Do the charges −1, −1.05 and 1.05 bind at masses 1, 1 and 1?

In the 3D continuum (ħ = 1), three particles with masses 1, 1 and 1 and charges −1, −1.05 and 1.05 have
H = p₁²/2 + p₂²/2 + p₃²/2 + 1.05/r₁₂ − 1.05/r₁₃ − 1.1025/r₂₃.
E is the bottom of the spectrum at zero total momentum, with no exchange symmetry imposed.

Final and intermediate bounds are rounded outwards (lower ones down, upper ones up), with their coefficients rounded in the safe direction. Percentages come from the printed numbers.

1. The threshold. The atom 13 has reduced mass 1/2 and energy −0.275625 and the atom 23 has reduced mass 1/2 and energy −0.3038765625, so binding means E < −0.3038765625.

2. One exponential. Any state's mean energy bounds E from above. Put r₁₂ = x + y, r₁₃ = x + z, r₂₃ = y + z, with volume r₁₂r₁₃r₂₃ dx dy dz. For the weight exp(−αx − βy − γz), let Π = αβγ. In units of 1/Π³, the overlap (the integral of 1) is 2(α + β + γ)(αβ + αγ + βγ) − 4Π, and the integral of 1/r₁₂ is 2α²β² + (α + β + γ)Π. By parts, ψ = e^(−F) has ⟨p²⟩ = ⟨∇²F⟩/2. Between two exponentials with exponents a, b and a′, b′ at a particle, its p² gives (a + b)(a′ + b′) − (ab′ + a′b)(1 − cos θ), with θ the angle there, and the integral of 1 − cos θ₁ is 4α²(β + γ). Take ψ = exp(−r₁₃/2 − 13r₂₃/2).
ψ² has (α, β, γ) = (1, 13, 14), Π = 182 and overlap 2·28·209 − 4·182 = 10976. 1/r₁₂ gives 2·13² + 5096 = 5434, 1/r₁₃ gives 2·14² + 5096 = 5488 and 1/r₂₃ gives 2·182² + 5096 = 71344.
Then p₁² gives (1/2)·5488 = 2744, p₂² gives (13/2)·71344 = 463736 and p₃² gives (1/2)·5488 + (13/2)·71344 = 466480. The kinetic energy is (1/2)·2744 + (1/2)·463736 + (1/2)·466480 = 466480 and the net attraction is −1.05·5434 + 1.05·5488 + 1.1025·71344 = 78713.46.
Multiplying the exponents by λ gives ⟨H⟩ ≤ 42.5λ² − 7.17141λ. At λ ≈ 0.08437, E ≤ −7.17141²/(4·42.5) ≤ −0.30252. That is 0.45% above −0.3038765625.

3. Two exponentials. Take ψ = φ + 0.8χ, with φ = exp(−5r₁₃ − 2r₂₃) and χ = exp(−r₁₃ − 5r₂₃).
φ² has (α, β, γ) = (10, 4, 14), Π = 560 and overlap 2·28·236 − 4·560 = 10976. 1/r₁₂ gives 2·40² + 15680 = 18880, 1/r₁₃ gives 2·140² + 15680 = 54880 and 1/r₂₃ gives 2·56² + 15680 = 21952.
Then p₁² gives 5·54880 = 274400, p₂² gives 2·21952 = 43904 and p₃² gives 5·54880 + 2·21952 = 318304. The kinetic energy is (1/2)·274400 + (1/2)·43904 + (1/2)·318304 = 318304 and the net attraction is −1.05·18880 + 1.05·54880 + 1.1025·21952 = 62002.08.
φχ has (α, β, γ) = (6, 7, 13), Π = 546 and overlap 2·26·211 − 4·546 = 8788. 1/r₁₂ gives 2·42² + 14196 = 17724, 1/r₁₃ gives 2·78² + 14196 = 26364 and 1/r₂₃ gives 2·91² + 14196 = 30758. The three 1 − cos θ give 2880, 3724 and 8788.
Then p₁² gives 5·8788 = 43940, p₂² gives 10·8788 = 87880 and p₃² gives 42·8788 − 27·8788 = 131820. The kinetic energy is (1/2)·43940 + (1/2)·87880 + (1/2)·131820 = 131820 and the net attraction is −1.05·17724 + 1.05·26364 + 1.1025·30758 = 42982.695.
χ² has (α, β, γ) = (2, 10, 12), Π = 240 and overlap 2·24·164 − 4·240 = 6912. 1/r₁₂ gives 2·20² + 5760 = 6560, 1/r₁₃ gives 2·24² + 5760 = 6912 and 1/r₂₃ gives 2·120² + 5760 = 34560.
Then p₁² gives 6912, p₂² gives 5·34560 = 172800 and p₃² gives 6912 + 5·34560 = 179712. The kinetic energy is (1/2)·6912 + (1/2)·172800 + (1/2)·179712 = 179712 and the net attraction is −1.05·6560 + 1.05·6912 + 1.1025·34560 = 38472.
Relative to φ², the other two have the weights 1.6·(40/39)³ ≈ 1.726260 and 0.64·(7/3)³ ≈ 8.130370. The sums are about 82343.49 for the norm, 2006985 for the kinetic energy and 448993.0 for the attraction.
Multiplying the exponents by λ gives ⟨H⟩ ≤ 24.3734λ² − 5.45268λ. At λ ≈ 0.1119, E ≤ −5.45268²/(4·24.3734) ≤ −0.30496.

Result: E ≤ −0.30496. The system is bound by at least 0.30496 − 0.3038765625 ≥ 0.00108, or about 0.36% of the atom's binding energy, which step 2's state missed. A large basis gives −0.31017 (uncertified), so the proof finds about 17% of the binding.
Step 3's state has ⟨1/r₁₂⟩ ≤ 0.140, ⟨1/r₁₃⟩ ≈ 0.213 and ⟨1/r₂₃⟩ ≈ 0.484. So it stays below −0.3038765625 while the coefficient of 1/r₁₂ is under 1.05 + 0.00108/0.140 ≥ 1.0577.

Second case. Three particles with masses 1, 1 and 1 and charges −1, −1.1 and 1.05 have
H = p₁²/2 + p₂²/2 + p₃²/2 + 1.1/r₁₂ − 1.05/r₁₃ − 1.155/r₂₃.

1. The threshold. The atom 13 has reduced mass 1/2 and energy −0.275625 and the atom 23 has reduced mass 1/2 and energy −0.33350625, so binding means E < −0.33350625. Far away, particle 1 feels 1/(20r), so any binding has to come from short distances.

2. One exponential. Take ψ = exp(−r₁₃/2 − 13r₂₃/2).
ψ² has (α, β, γ) = (1, 13, 14), Π = 182 and overlap 2·28·209 − 4·182 = 10976. 1/r₁₂ gives 2·13² + 5096 = 5434, 1/r₁₃ gives 2·14² + 5096 = 5488 and 1/r₂₃ gives 2·182² + 5096 = 71344.
Then p₁² gives (1/2)·5488 = 2744, p₂² gives (13/2)·71344 = 463736 and p₃² gives (1/2)·5488 + (13/2)·71344 = 466480. The kinetic energy is (1/2)·2744 + (1/2)·463736 + (1/2)·466480 = 466480 and the net attraction is −1.1·5434 + 1.05·5488 + 1.155·71344 = 82187.32.
Multiplying the exponents by λ gives ⟨H⟩ ≤ 42.5λ² − 7.48791λ. At λ ≈ 0.08809, E ≤ −7.48791²/(4·42.5) ≤ −0.32981. That is 1.1% above −0.33350625.

3. Two exponentials. Take ψ = φ + χ, with φ = exp(−r₁₃ − 14r₂₃) and χ = exp(−11r₁₃ − 5r₂₃).
φ² has (α, β, γ) = (2, 28, 30), Π = 1680 and overlap 2·60·956 − 4·1680 = 108000. 1/r₁₂ gives 2·56² + 100800 = 107072, 1/r₁₃ gives 2·60² + 100800 = 108000 and 1/r₂₃ gives 2·840² + 100800 = 1512000.
Then p₁² gives 108000, p₂² gives 14·1512000 = 21168000 and p₃² gives 108000 + 14·1512000 = 21276000. The kinetic energy is (1/2)·108000 + (1/2)·21168000 + (1/2)·21276000 = 21276000 and the net attraction is −1.1·107072 + 1.05·108000 + 1.155·1512000 = 1741980.8.
φχ has (α, β, γ) = (12, 19, 31), Π = 7068 and overlap 2·62·1189 − 4·7068 = 119164. 1/r₁₂ gives 2·228² + 438216 = 542184, 1/r₁₃ gives 2·372² + 438216 = 714984 and 1/r₂₃ gives 2·589² + 438216 = 1132058. The three 1 − cos θ give 28800, 62092 and 119164.
Then p₁² gives 11·119164 = 1310804, p₂² gives 70·119164 = 8341480 and p₃² gives 240·119164 − 159·119164 = 9652284. The kinetic energy is (1/2)·1310804 + (1/2)·8341480 + (1/2)·9652284 = 9652284 and the net attraction is −1.1·542184 + 1.05·714984 + 1.155·1132058 = 1461857.79.
χ² has (α, β, γ) = (22, 10, 32), Π = 7040 and overlap 2·64·1244 − 4·7040 = 131072. 1/r₁₂ gives 2·220² + 450560 = 547360, 1/r₁₃ gives 2·704² + 450560 = 1441792 and 1/r₂₃ gives 2·320² + 450560 = 655360.
Then p₁² gives 11·1441792 = 15859712, p₂² gives 5·655360 = 3276800 and p₃² gives 11·1441792 + 5·655360 = 19136512. The kinetic energy is (1/2)·15859712 + (1/2)·3276800 + (1/2)·19136512 = 19136512 and the net attraction is −1.1·547360 + 1.05·1441792 + 1.155·655360 = 1668726.4.
Relative to φ², the other two have the weights 2·(140/589)³ ≈ 0.02685766 and (21/88)³ ≈ 0.01358970. The sums are about 112982 for the norm, 21795300 for the kinetic energy and 1803920 for the attraction.
Multiplying the exponents by λ gives ⟨H⟩ ≤ 192.910λ² − 15.9664λ. At λ ≈ 0.04138, E ≤ −15.9664²/(4·192.910) ≤ −0.33036.

Result: E ≤ −0.33350625, the threshold itself. The trial states reach only −0.33036, so they fail to prove binding. Their failure doesn't prove its absence.